Envelope bounds from Coulomb and oscillator tangents

(a) A particle in four dimensions has H = −∇² + V with V = −1/√r − 1/(2r) (ħ²/2m = 1). E(n, ℓ) is the level with n radial nodes and angular momentum ℓ. Enclose E(0, 0), E(0, 1) and E(0, 8).
(b) As in (a), with V = −1/√r − 4/r.
(c) As in (a), with V = −1/√r − 8/r.

Bounds are rounded outwards (lower ones down, upper ones up). Percentage gaps come from the rounded numbers as printed.

(a) Here V′ = 1/(2r^(3/2)) + 1/(2r²), and
  (r²V′)′ = 1/(4√r) ≥ 0
  (V′/r)′ = −5/(4r^(7/2)) − 3/(2r⁴) ≤ 0
So V is convex in −1/r and concave in r². It lies above each tangent A − Z/r, with levels A − Z²/(2n + 2ℓ + 3)², and below each tangent B + ω²r², with levels B + ω(4n + 2ℓ + 4).

E(0, 0). The best Coulomb contact solves r³V′ = 9/2, near r = 3.22. At r = 49/16, Z = r²V′ = 11/8 and A = V + rV′ = −2/7, so E ≥ −2/7 − (11/24)² = −1999/4032 > −0.4958. For the oscillator r³V′ = 8 near 4.96. At r = 49/9, ω² = V′/(2r) = 1215/235298 and B = V − rV′/2 = −33/49, so E ≤ −33/49 + 4√(1215/235298) < −0.3860.

E(0, 1). The best Coulomb contact solves r³V′ = 25/2, near r = 6.89. At r = 64/9, Z = r²V′ = 11/6 and A = V + rV′ = −3/16, so E ≥ −3/16 − (11/30)² = −1159/3600 > −0.3220. For the oscillator r³V′ = 18 near 9.00. At r = 9, ω² = V′/(2r) = 1/729 and B = V − rV′/2 = −1/2, so E ≤ −1/2 + 6√(1/729) = −5/18 < −0.2777.

E(0, 8). The best Coulomb contact solves r³V′ = 361/2, near r = 46.3. At r = 400/9, Z = r²V′ = 23/6 and A = V + rV′ = −3/40, so E ≥ −3/40 − (23/114)² > −0.1158. For the oscillator r³V′ = 200 near 49.7. At r = 49, ω² = V′/(2r) = 2/117649 and B = V − rV′/2 = −19/98, so E ≤ −19/98 + 20√(2/117649) = 20√2/343 − 19/98 < −0.1114.

The bounds, and their gap as a share of the state's kinetic energy, are
level | lower | upper | numerical (uncertified) | kinetic energy (uncertified) | gap
E(0, 0) | −0.4958 | −0.3860 | −0.47434 | 0.209 | 53%
E(0, 1) | −0.3220 | −0.2777 | −0.31318 | 0.128 | 35%
E(0, 8) | −0.1158 | −0.1114 | −0.11478 | 0.0418 | 11%

(b) Here V′ = 1/(2r^(3/2)) + 4/r², and
  (r²V′)′ = 1/(4√r) ≥ 0
  (V′/r)′ = −5/(4r^(7/2)) − 12/r⁴ ≤ 0
So V is convex in −1/r and concave in r².

E(0, 0). The best Coulomb contact solves r³V′ = 9/2, near r = 1.00. At r = 1, Z = r²V′ = 9/2 and A = V + rV′ = −1/2, so E ≥ −1/2 − (3/2)² = −11/4 = −2.75. For the oscillator r³V′ = 8 near 1.72. At r = 16/9, ω² = V′/(2r) = 1701/4096 and B = V − rV′/2 = −69/16, so E ≤ −69/16 + 4√(1701/4096) = 9√21/16 − 69/16 < −1.7348.

E(0, 1). The best Coulomb contact solves r³V′ = 25/2, near r = 2.60. At r = 25/9, Z = r²V′ = 29/6 and A = V + rV′ = −3/10, so E ≥ −3/10 − (29/30)² = −1111/900 > −1.2345. For the oscillator r³V′ = 18 near 3.63. At r = 4, ω² = V′/(2r) = 5/128 and B = V − rV′/2 = −17/8, so E ≤ −17/8 + 6√(5/128) = 3√10/8 − 17/8 < −0.9391.

E(0, 8). The best Coulomb contact solves r³V′ = 361/2, near r = 27.3. At r = 256/9, Z = r²V′ = 20/3 and A = V + rV′ = −3/32, so E ≥ −3/32 − (20/57)² > −0.2169. For the oscillator r³V′ = 200 near 29.7. At r = 121/4, ω² = V′/(2r) = 216/1771561 and B = V − rV′/2 = −103/242, so E ≤ −103/242 + 20√(216/1771561) < −0.2047.

The bounds, and their gap as a share of the state's kinetic energy, are
level | lower | upper | numerical (uncertified) | kinetic energy (uncertified) | gap
E(0, 0) | −2.7500 | −1.7348 | −2.70986 | 2.23 | 46%
E(0, 1) | −1.2345 | −0.9391 | −1.21908 | 0.917 | 32%
E(0, 8) | −0.2169 | −0.2047 | −0.21562 | 0.121 | 10%

(c) Here V′ = 1/(2r^(3/2)) + 8/r², and
  (r²V′)′ = 1/(4√r) ≥ 0
  (V′/r)′ = −5/(4r^(7/2)) − 24/r⁴ ≤ 0
So V is convex in −1/r and concave in r².

E(0, 0). The best Coulomb contact solves r³V′ = 9/2, near r = 0.538. At r = 9/16, Z = r²V′ = 67/8 and A = V + rV′ = −2/3, so E ≥ −2/3 − (67/24)² = −4873/576 > −8.461. For the oscillator r³V′ = 8 near 0.943. At r = 1, ω² = V′/(2r) = 17/4 and B = V − rV′/2 = −53/4, so E ≤ −53/4 + 4√(17/4) = 2√17 − 53/4 < −5.003.

E(0, 1). The best Coulomb contact solves r³V′ = 25/2, near r = 1.45. At r = 25/16, Z = r²V′ = 69/8 and A = V + rV′ = −2/5, so E ≥ −2/5 − (69/40)² = −5401/1600 > −3.376. For the oscillator r³V′ = 18 near 2.06. At r = 9/4, ω² = V′/(2r) = 280/729 and B = V − rV′/2 = −37/6, so E ≤ −37/6 + 6√(280/729) = 4√70/9 − 37/6 < −2.448.

E(0, 8). The best Coulomb contact solves r³V′ = 361/2, near r = 17.8. At r = 169/9, Z = r²V′ = 61/6 and A = V + rV′ = −3/26, so E ≥ −3/26 − (61/114)² > −0.402. For the oscillator r³V′ = 200 near 19.6. At r = 81/4, ω² = V′/(2r) = 328/531441 and B = V − rV′/2 = −47/54, so E ≤ −47/54 + 20√(328/531441) < −0.373.

The bounds, and their gap as a share of the state's kinetic energy, are
level | lower | upper | numerical (uncertified) | kinetic energy (uncertified) | gap
E(0, 0) | −8.461 | −5.003 | −8.4046 | 7.75 | 45%
E(0, 1) | −3.376 | −2.448 | −3.3548 | 2.95 | 31%
E(0, 8) | −0.402 | −0.373 | −0.4001 | 0.283 | 10%